Glauber dynamics of a soft Widom–Rowlinson mixture on the two-leg ladder

Every site of the two-leg ladder (each site has 2 leg bonds and 1 rung bond) has a particle A or B, or none (0). A configuration's weight has a factor 1/3 per leg bond that joins A to B, 0 per rung bond that joins A to B and 2/3 per particle. At rate 1 each site is redrawn given the rest. Bound the generator's least nonzero decay rate Δ, for all large periodic systems whose length is a multiple of 6 cells.

All bounds and ranges are rounded outwards (lower limits down, upper ones up). The percentage width comes from the printed bounds.

Dobrushin's bound. A one-site difference between two coupled copies heals at rate 1. It spreads to a neighbour no faster than its influence, the total variation by which it changes that neighbour's law. So Δ ≥ 1 − Σ influence. Throughout, outside neighbours are treated as independent, even if shared or adjacent, which only adds cases. A site's law, as one neighbour (the partner) changes, with one row for each value of its odds, up to symmetry:
other neighbours | odds A:0:B without the partner | odds if the partner is A, 0, B | influence
leg bond:
leg 0, rung 0 | 2:3:2 | 6:9:2, 2:3:2, 2:9:6 | 4/17
leg A, rung A | 2:3:0 | 2:3:0, 2:3:0, 2:9:0 | 12/55
leg A, rung B | 0:9:2 | 0:27:2, 0:9:2, 0:9:2 | 36/319
leg A, rung 0 | 6:9:2 | 18:27:2, 6:9:2, 2:9:2 | 140/611
rung bond:
leg AB | 2:9:2 | 2:9:0, 2:9:2, 0:9:2 | 2/11
leg 00 | 2:3:2 | 2:3:0, 2:3:2, 0:3:2 | 2/5
leg A0 | 6:9:2 | 2:3:0, 6:9:2, 0:9:2 | 2/5
leg AA | 18:27:2 | 2:3:0, 18:27:2, 0:27:2 | 2/5
Here 1 − (2·4/17 + 1·2/5) gives Δ ≥ 11/85.

Pairs. Minus the generator is a sum H of projectors hₓ = 1 − (conditional average over site x), which commute unless adjacent, so H² ≥ H + Σ{h,h′} over bonds. Also {h,h′} ≥ −c(h + h′), with c the two sites' maximal correlation given the rest. The largest distinct values:
bond | their odds without each other | joint weights | c²
leg | 2:3:2, 2:3:2 | [[12,18,4], [18,27,18], [4,18,12]] | 16/289
rung | 2:3:2, 2:3:2 | [[4,6,0], [6,9,6], [0,6,4]] | 4/25
So the largest c on each bond equals the largest influence, and this gains nothing on Dobrushin.

The coefficient of h may depend on the other sites, which h leaves alone. An exact check shows {h,h′} + ah + a′h′ ≥ 0 with these a, listed by the site's odds without its partner, for partner A, 0, B:
leg bond: 2:3:0 → 0.04, 0.14, 0.65; 6:9:2 → 0.21, 0.18, 0.31; 2:3:2 → 0.27, 0.22, 0.27; 2:9:0 → −0.09, 0.13, 0.55; 2:9:6 → 0.31, 0.18, 0.21; 0:9:2 → 0.55, 0.13, −0.09; 0:3:2 → 0.65, 0.14, 0.04
rung bond: 18:27:2 → 0.72, 0.37, −0.3; 6:9:2 → 0.62, 0.34, 0.02; 2:9:2 → 0.24, 0.18, 0.24; 2:9:6 → 0.02, 0.34, 0.62; 2:27:18 → −0.3, 0.37, 0.72; 2:3:2 → 0.52, 0.36, 0.52
Over its bonds, a site's a add up, for example, to 0.04 + 0.14 + 0.62 = 0.8 amid leg A0, rung A; 0.18 + 0.27 + 0.34 = 0.79 amid leg A0, rung 0; 0.31 + 0.31 + 0.18 = 0.8 amid leg AB, rung 0; 2·0.14 + 0.52 = 0.8 amid leg 00, rung A; 2·0.22 + 0.36 = 0.8 amid leg 00, rung 0; 0.18 + 0.27 + 0.34 = 0.79 amid leg 0B, rung 0; 2·0.14 + 0.52 = 0.8 amid leg 00, rung B. The largest possible sum is 0.8, so Δ ≥ 0.2.

Clusters. A semidefinite program shares the products in H² among the bonds and the connected sets of k sites, so that each set's Σb{h,h′} + Σah is ≥ 0 for every boundary. Then Δ ≥ 1 − Σa, summed over the sets that contain a site.
k | shapes | boundary cases | Δ ≥ (each a constant) | Δ ≥ (each a depends on the neighbours) | unknowns in the latter | seconds
2 | 2 | 49 | 0.129 | 0.220 | 39 | 0.06
3 | 2 | 259 | 0.228 | 0.300 | 149 | 2
Without the positive products of non-neighbours, k = 3 gives 0.255.

Upper bound. Δ ≤ ⟨H²⟩/⟨H⟩ for any test function. Take Σεₓuₓ, with u = 1, 0, −1 on A, 0, B and ε of one sign. With dₓ = hₓuₓ, the ratio is 1 + 2Σ_bonds Re(ε*ε′)⟨dd′⟩/Σ_sites |ε|²⟨d²⟩. Each average lies between its extremes over all boundary conditions of a surrounding patch:
patch | ⟨d²⟩ | ⟨dd′⟩ leg | ⟨dd′⟩ rung | Δ ≤
6 sites (0.03 s) | 0.337 to 0.366 | −0.068 to −0.046 | −0.111 to −0.096 | 0.487
10 sites (0.07 s) | 0.348 to 0.352 | −0.0534 to −0.0507 | −0.1013 to −0.1003 | 0.427
12 sites (0.3 s) | 0.349 to 0.352 | −0.0527 to −0.0521 | −0.1012 to −0.1006 | 0.419
Per cell, the last is 1 + (−4·0.0521 − 2·0.1006)/(2·0.352). So 0.300 ≤ Δ ≤ 0.419, a width of 28% of the upper bound.